Testing eight moments of four fermion modes

The c are fermion operators, and n = c†c. Does any state have these means?
  (a) ⟨n₂⟩ = 0.5, ⟨n₃⟩ = 0.18, ⟨n₁n₃⟩ = 0, ⟨n₂n₄⟩ = 0.18, ⟨c†₁c₃⟩ = 0.24, ⟨c†₂c₄⟩ = 0.32, ⟨n₂c†₁c₃⟩ = 0, ⟨c†₁c†₂c₄c₃⟩ = 0.24
  (b) ⟨n₂⟩ = 0.86, ⟨n₃⟩ = 0.2, ⟨n₁n₃⟩ = 0.04, ⟨n₂n₄⟩ = 0.16, ⟨c†₁c₃⟩ = −0.32, ⟨c†₂c₄⟩ = 0.1, ⟨n₂c†₁c₃⟩ = −0.12, ⟨c†₁c†₂c₄c₃⟩ = 0.1
  (c) ⟨n₂⟩ = 0.5, ⟨n₃⟩ = 0.1, ⟨n₁n₃⟩ = 0, ⟨n₂n₄⟩ = 0.1, ⟨c†₁c₃⟩ = 0.2, ⟨c†₂c₄⟩ = 0.4, ⟨n₂c†₁c₃⟩ = −0.1, ⟨c†₁c†₂c₄c₃⟩ = 0.2
  (d) ⟨n₂⟩ = 0.5, ⟨n₃⟩ = 0.26, ⟨n₁n₃⟩ = 0.16, ⟨n₂n₄⟩ = 0.44, ⟨c†₁c₃⟩ = 0.2, ⟨c†₂c₄⟩ = −0.12, ⟨n₂c†₁c₃⟩ = 0, ⟨c†₁c†₂c₄c₃⟩ = 0

(a) For A = x₁ + x₂·c†₁c₃ + x₃·n₂ + x₄·c†₄c₂ with real x, every state has ⟨A†A⟩ = xᵀMx ≥ 0 (the G condition). Here Mᵢⱼ is the real part of ⟨Oᵢ†Oⱼ⟩, for the operators O in A. The given means are real, so the adjoint of each operator has the same mean:
  M₁₁ = 1; M₁₂ = ⟨c†₁c₃⟩; M₁₃ = ⟨n₂⟩; M₁₄ = ⟨c†₂c₄⟩
  M₂₂ = ⟨n₃⟩ − ⟨n₁n₃⟩; M₂₃ = ⟨n₂c†₁c₃⟩; M₂₄ = ⟨c†₁c†₂c₄c₃⟩
  M₃₃ = ⟨n₂⟩; M₃₄ = 0
  M₄₄ = ⟨n₂⟩ − ⟨n₂n₄⟩
With the given numbers, M = [[1, 0.24, 0.5, 0.32], [0.24, 0.18, 0, 0.24], [0.5, 0, 0.5, 0], [0.32, 0.24, 0, 0.32]]. No principal 2 × 2 minor is negative. Completing squares,
  50xᵀMx = 25(x₁ + x₃)² + (4x₁ + 3x₂ + 4x₄)² + 9x₁².

No square has a negative coefficient, which proves nothing by itself. But the means are those of 4|1100⟩ + 4|1001⟩ + 3|0101⟩ + 3|0011⟩ (created in the order of the modes), of squared norm 50.

(b) With the given numbers, M = [[1, −0.32, 0.86, 0.1], [−0.32, 0.16, −0.12, 0.1], [0.86, −0.12, 0.86, 0], [0.1, 0.1, 0, 0.7]]. Completing squares,
  50xᵀMx = (5/7)(x₁ + x₂ + 7x₄)² + (3/119)(−39x₁ + 17x₂ − 14x₃)² + (1/3162)(186x₁ + 497x₃)² − (7451/186)x₃².

The squared forms are independent, so a negative coefficient makes xᵀMx negative for some x, and no state has these means. For example, A = 1 − n₂ + c†₁c₃ demands 1 − ⟨n₂⟩ + ⟨n₃⟩ + 2⟨c†₁c₃⟩ − ⟨n₁n₃⟩ − 2⟨n₂c†₁c₃⟩ ≥ 0, but 1 − 0.86 + 0.2 + 2·(−0.32) − 0.04 − 2·(−0.12) = −0.1.

(c) With the given numbers, M = [[1, 0.2, 0.5, 0.4], [0.2, 0.1, −0.1, 0.2], [0.5, −0.1, 0.5, 0], [0.4, 0.2, 0, 0.4]]. Completing squares,
  10xᵀMx = (2x₁ + x₂ + 2x₄)² + (1/6)(6x₁ + 5x₃)² + (1/30)(−6x₂ + 5x₃)² − (6/5)x₂².

No state has these means: A = 1 − n₂ − 2c†₁c₃ demands 1 − ⟨n₂⟩ + 4⟨n₃⟩ − 4⟨c†₁c₃⟩ − 4⟨n₁n₃⟩ + 4⟨n₂c†₁c₃⟩ ≥ 0, but 1 − 0.5 + 4·0.1 − 4·0.2 + 4·(−0.1) = −0.3.

(d) With the given numbers, M = [[1, 0.2, 0.5, −0.12], [0.2, 0.1, 0, 0], [0.5, 0, 0.5, 0], [−0.12, 0, 0, 0.06]]. Completing squares,
  50xᵀMx = 5(2x₁ + x₂)² + 25(x₁ + x₃)² + 3(−2x₁ + x₄)² − 7x₁².

No state has these means: A = 1 − n₂ − 2c†₁c₃ + c†₄c₂ demands 1 + 4⟨n₃⟩ − 4⟨c†₁c₃⟩ + 2⟨c†₂c₄⟩ − 4⟨n₁n₃⟩ − ⟨n₂n₄⟩ + 4⟨n₂c†₁c₃⟩ − 4⟨c†₁c†₂c₄c₃⟩ ≥ 0, but 1 + 4·0.26 − 4·0.2 + 2·(−0.12) − 4·0.16 − 0.44 = −0.08.